Intermediate Hamiltonians for a Coulomb potential with an exponential well

In the continuum in three dimensions, H = −½∇² + V(r) in atomic units, with V(r) = −1/r − 8e^(−0.25r). Bound the lowest level E with ℓ = 0 and with ℓ = 1, by splitting off a solvable Coulomb Hamiltonian H₀ and projecting the rest on N functions. Errors, in brackets, are relative to the binding energy.

Bounds are rounded outwards (lower ones down, upper ones up), and the Sturmians' κ and Z in the safe direction. Errors come from the printed numbers.

Write H = H₀ + W with W > 0. By Cauchy–Schwarz, W ≥ Σ|i⟩(B⁻¹)ᵢⱼ⟨j| for any N functions, where Bᵢⱼ = ⟨i|1/W|j⟩. Bazley takes H₀'s lowest eigenstates, so the levels are bounded below by those of an N×N matrix, but capped at the first level of H₀ that is left out. Ritz's upper bound uses ⟨i|W|j⟩ in place of B⁻¹. Integrals and eigenvalues are enclosed in interval arithmetic, and errors are measured from the middle of a validated node count's interval. The tables give that matrix's lowest eigenvalue, the cap, and the resulting bounds.

For ℓ = 0, −6.77378041 < E < −6.77378040, and the next level is between −4.5357 and −4.5356. The base potential −13.7/r leaves W = 12.7/r − 8e^(−0.25r). H₀'s levels begin −93.845, −23.46125 and about −10.4272, and its first two reduced radial functions are r e^(−137r/10) and (1 − 137r/20)r e^(−137r/20). In the first, ⟨1/W⟩ ≈ 0.00947278, whose inverse 105.566 replaces ⟨W⟩ ≈ 166.205. For N = 2, with normalized functions, B ≈ [[0.009472776, −0.004121902], [−0.004121902, 0.04855765]] and B⁻¹ ≈ [[109.614, 9.30482], [9.30482, 21.3839]].
N | matrix's lowest | cap | lower | Ritz | lower, next level
1 | 11.72 | −23.46125 | −23.5 (247%) | 72.4 (1170%) | −23.5 (418%)
2 | −6.046 | −10.4272 | −10.43 (54%) | −4.38 (35%) | −10.43 (130%)
3 | −6.892 | −5.8653125 | −6.90 (1.9%) | −6.66 (1.7%) | −5.87 (29%)
4 | −6.877 | −3.7538 | −6.88 (1.6%) | −6.718 (0.82%) | −4.67 (3.0%)
6 | −6.876 | −1.91520 | −6.88 (1.6%) | −6.719 (0.81%) | −4.596 (1.3%)
The cap sets the lower bound on E at N = 1 and 2.

The deeper base −25/r, tuned for N = 6, has the levels −312.5, −625/8 and −625/18. In its lowest state, ⟨1/W⟩ ≈ 0.00256720, whose inverse 389.529 replaces ⟨W⟩ = 4808360600/8120601 ≈ 592.119. For N = 2, with normalized functions, B ≈ [[0.00256720, −0.000998416], [−0.000998416, 0.0109550]] and B⁻¹ ≈ [[403.844, 36.8055], [36.8055, 94.6369]].
N | matrix's lowest | cap | lower | Ritz | lower, next level
1 | 77.03 | −625/8 | −78.2 (1050%) | 280 (4230%) | −78.2 (1620%)
2 | 1.444 | −625/18 | −34.8 (414%) | 6.6 (197%) | −34.8 (667%)
3 | −5.765 | −625/32 | −19.6 (189%) | −4.98 (26%) | −19.6 (332%)
4 | −6.7505 | −12.5 | −12.50 (85%) | −6.58 (2.9%) | −12.50 (176%)
6 | −6.8245 | −625/98 | −6.825 (0.76%) | −6.743 (0.45%) | −6.38 (41%)
The cap sets the lower bound on E at N = 1, 2, 3 and 4.

Bound Coulomb states are not complete, but the Sturmians Sₙ, which are r e^(−κr) times Laguerre polynomials orthonormal in the weight 1/r, are. With a base −Z/r, they make H₀ + ½κ² diagonal, with entries κ(n + 1) − Z for n = 0, 1, …. Projecting W on Sₙ/r then proves E ≥ −½κ² if that diagonal plus B⁻¹ is positive, and no omitted entry is negative. Any Z ≥ 13 keeps W positive, and Z is taken about as large as the omitted entries allow. The Ritz column uses its own κ, at which −½κ² is its result. For N = 1, κ = 6.85 and Z = 13.7 give the entries −6.85 and 0, and B⁻¹ ≈ 11.5419 lifts the first to 4.7. For N = 2, κ = 4.57 and Z = 13.7 give the entries −9.13, −4.56 and 0.01. Then B ≈ [[0.0911515, −0.0100455], [−0.0100455, 0.107428]], and the sum [[1.95498, 1.03655], [1.03655, 4.84549]] has determinant 8.4.
N | κ | Z | lower | Sturmian Ritz | time
1 | 6.85 | 13.7 | −23.5 (247%) | −5.15 (24%) | 50 ms
2 | 4.57 | 13.7 | −10.45 (54%) | −6.53 (3.6%) | 0.1 s
3 | 3.68077 | 14.7 | −6.77404 (0.0038%) | −6.755 (0.28%) | 0.2 s
4 | 3.68070164 | 18.4 | −6.7737823 (0.000028%) | −6.77347 (0.0046%) | 0.6 s
From below, three Sturmians beat the best result with six bound states.

For ℓ = 1, −5.0755645 < E < −5.0755644, and the next level is between −3.59266 and −3.59265. With the base −13.7/r, H₀'s levels begin −23.46125, −18769/1800 and −5.8653125, and its first two reduced radial functions are r²e^(−137r/20) and (1 − 137r/60)r²e^(−137r/30). In the first, ⟨1/W⟩ ≈ 0.0385240, whose inverse 25.9578 replaces ⟨W⟩ ≈ 36.1891. For N = 2, with normalized functions, B ≈ [[0.0385240, −0.0201178], [−0.0201178, 0.151447]] and B⁻¹ ≈ [[27.8928, 3.70520], [3.70520, 7.09516]].
N | matrix's lowest | cap | lower | Ritz | lower, next level
1 | 2.497 | −10.4272 | −10.43 (105%) | 12.8 (352%) | −10.43 (190%)
2 | −4.817 | −5.8653125 | −5.87 (16%) | −4.02 (21%) | −5.87 (63%)
3 | −5.0859 | −3.7538 | −5.086 (0.21%) | −5.0689 (0.13%) | −3.76 (4.7%)
4 | −5.07797 | −2.60681 | −5.0780 (0.048%) | −5.07461 (0.019%) | −3.5948 (0.060%)
6 | −5.076469 | −1.46633 | −5.07647 (0.018%) | −5.07496 (0.012%) | −3.5941 (0.040%)
The cap sets the lower bound on E at N = 1 and 2.

The deeper base −25/r, tuned for N = 6, has the levels −625/8, −625/18 and −625/32. In its lowest state, ⟨1/W⟩ ≈ 0.00901395, whose inverse 110.939 replaces ⟨W⟩ ≈ 142.388. For N = 2, with normalized functions, B ≈ [[0.00901395, −0.00353501], [−0.00353501, 0.0249926]] and B⁻¹ ≈ [[117.454, 16.6130], [16.6130, 42.3616]].
N | matrix's lowest | cap | lower | Ritz | lower, next level
1 | 32.81 | −625/18 | −34.8 (586%) | 64.3 (1370%) | −34.8 (869%)
2 | 0.527 | −625/32 | −19.6 (286%) | 2.90 (157%) | −19.6 (446%)
3 | −4.180 | −12.5 | −12.50 (146%) | −3.73 (27%) | −12.50 (248%)
4 | −5.0062 | −625/72 | −8.69 (71%) | −4.94 (2.7%) | −8.69 (142%)
6 | −5.0756506 | −625/128 | −5.075651 (0.0017%) | −5.075466 (0.0019%) | −4.89 (36%)
The cap sets the lower bound on E at N = 1, 2, 3 and 4.

With Sturmians, the entries are κ(n + 2) − Z. For N = 1, κ = 4.57 and Z = 13.7 give the entries −4.56 and 0.01, and B⁻¹ ≈ 9.42969 lifts the first to 4.9. For N = 2, κ = 3.43 and Z = 13.7 give the entries −6.84, −3.41 and 0.02. Then B ≈ [[0.1184577, −0.02709576], [−0.02709576, 0.1551612]], and the sum [[1.95307, 1.53553], [1.53553, 3.30306]] has determinant 4.1.
N | κ | Z | lower | Sturmian Ritz | time
1 | 4.57 | 13.7 | −10.45 (106%) | −3.89 (23%) | 50 ms
2 | 3.43 | 13.7 | −5.89 (16%) | −4.87 (4.1%) | 0.1 s
3 | 3.186119 | 15.9 | −5.07568 (0.0023%) | −5.060 (0.31%) | 0.2 s
4 | 3.1860874 | 19.1 | −5.075577 (0.00025%) | −5.075514 (0.00099%) | 0.2 s
From below, four Sturmians beat the best result with six bound states.